Delsarte–Yudin and Cohn–Woo three-point bounds for 58 axes on ℝP¹¹ with the long-range repulsion −√r

N = 58 undirected axes in ℝ¹² act as classical particles. Two at an angle θ have the distance r = sin θ. The energy E sums −√r over all 1653 pairs, and E₀ is its minimum.

Bounds are rounded outwards (lower ones down, upper ones up). The percentages that pairs and triples leave or close come from the printed bounds.

With t = cos²θ, a pair has f(t) = −(1 − t)^(1/4). The zonal polynomials of ℝP¹¹ are P₁ = (12t − 1)/11, P₂ = (224t² − 84t + 3)/143, P₃ = (384t³ − 288t² + 48t − 1)/143, P₄ = (12672t⁴ − 14784t³ + 5040t² − 504t + 7)/2431, … By the addition theorem, each structure factor S_k = 1 + (1/29) Σ_pairs P_k(t) is a sum of squares. For h = Σ c_k P_k,
E = 1682 c₀ − 29 h(1) + Σ_pairs (f − h) + 29 Σ_(k≥1) c_k S_k,
so E₀ ≥ 1682 c₀ − 29 h(1) if h ≤ f and c₁, c₂, … ≥ 0.

Where should h touch f? The uniform moments are ⟨t^j⟩ = 1/12, 1/56, … If S₁ to S_m vanished, a particle's 57 partners would have Σ t^j = 58⟨t^j⟩ − 1 = 23/6, 1/28, … up to j = m. Rule m, the Gauss or Radau quadrature for these sums, puts w partners at each root t of a polynomial. As f's derivatives are nonnegative, its Hermite interpolant there is an h ≤ f. Each has c_k ≥ 0, and proves E₀ ≥ 29 Σ w f. The last column is the rule's own 1 + Σ w P_(m+1)(t), which no real configuration can make negative. All entries are calculated from the unrounded t and w.
m | polynomial | t (w) | f(t) | lower bound | S_(m+1)
1 | 342t − 23 | 0.067 (57) | −0.9827 | −1624.479 | 0.35
At m = 2 the rule needs w = −354 at t = 0. Rule 1 has S₃ = 1.4, S₄ = 0.80, S₅ = 1.1, S₆ = 0.98, S₇ = 1.0, and nothing negative up to k = 12, so by duality those degrees add nothing.

The tangent at t = 0.07 is, to 6 decimals,
h = −0.982021 + 0.263984(t − 0.07)
= −1.0005 + 0.263984t
= −0.978501 + 0.241985 P₁.
Here f − h = (t − 0.07)² f⁽²⁾(ξ)/2 ≥ 0, h(1) = −0.736516 and E₀ ≥ −1624.48.

Rule 1 needs equiangular axes with Σ_z (x·z)(z·y) = (29/6) x·y. Among the 56 triangles on a pair, positive minus negative products of cosines would number (17/6)/√t = 10.9256, so 33.4628 would be positive, which isn't an integer. About one particle, each of its partners would see others at azimuthal cosines 0.206 (×33.463), −0.35 (×22.537), so (from the unrounded values) their structure factors on S¹⁰ would start 0, 0, 0.42, 0.33, 1.49, 1.4.

For three distinct particles x, y, z let u = x·y, v = x·z, p = y·z − uv and q = (1 − u²)(1 − v²). The zonal polynomials of the azimuths about x become Q₀ = 1, Q₁ = p, Q₂ = (11p² − q)/10, Q₃ = (13p³ − 3pq)/10, Q₄ = (65p⁴ − 26p²q + q²)/40, Q₅ = (17p⁵ − 10p³q + pq²)/8, … Averaged over triples, for i, j of the parity of k, M_k[i, j] = 56⟨u^i v^j Q_k⟩ + ⟨u^(i+j) (1 − u²)^k⟩ is positive semidefinite, by the same addition theorem, and the Gram determinant requires q ≥ p². A semidefinite program adds this up to total degree D, and interval arithmetic verifies its bound (D = 20 lost precision and is left out).
D | moments | nearest shells t (w) with w > 0.06, uncertified | lower bound | seconds
8 | 14 | 0.07 (57) | no gain | 0.2
12 | 33 | 0.07 (57) | no gain | 0.3
16 | 63 | 0.07 (57) | no gain | 1.1

The best of 1000 numerical descents has, numerically, 36 kinds of site, with t from 1×10⁻⁵ to 0.201. Its verified energy gives −1624.479 ≤ E₀ ≤ −1624.327. Random positions average −1615.075, so the correlation energy (the amount that the upper bound saves) is 9.252. Pairs alone leave 1.6% of the correlation energy. Triples close 0% of that at D = 8, 0% at D = 12 and 0% at D = 16, leaving 1.6%.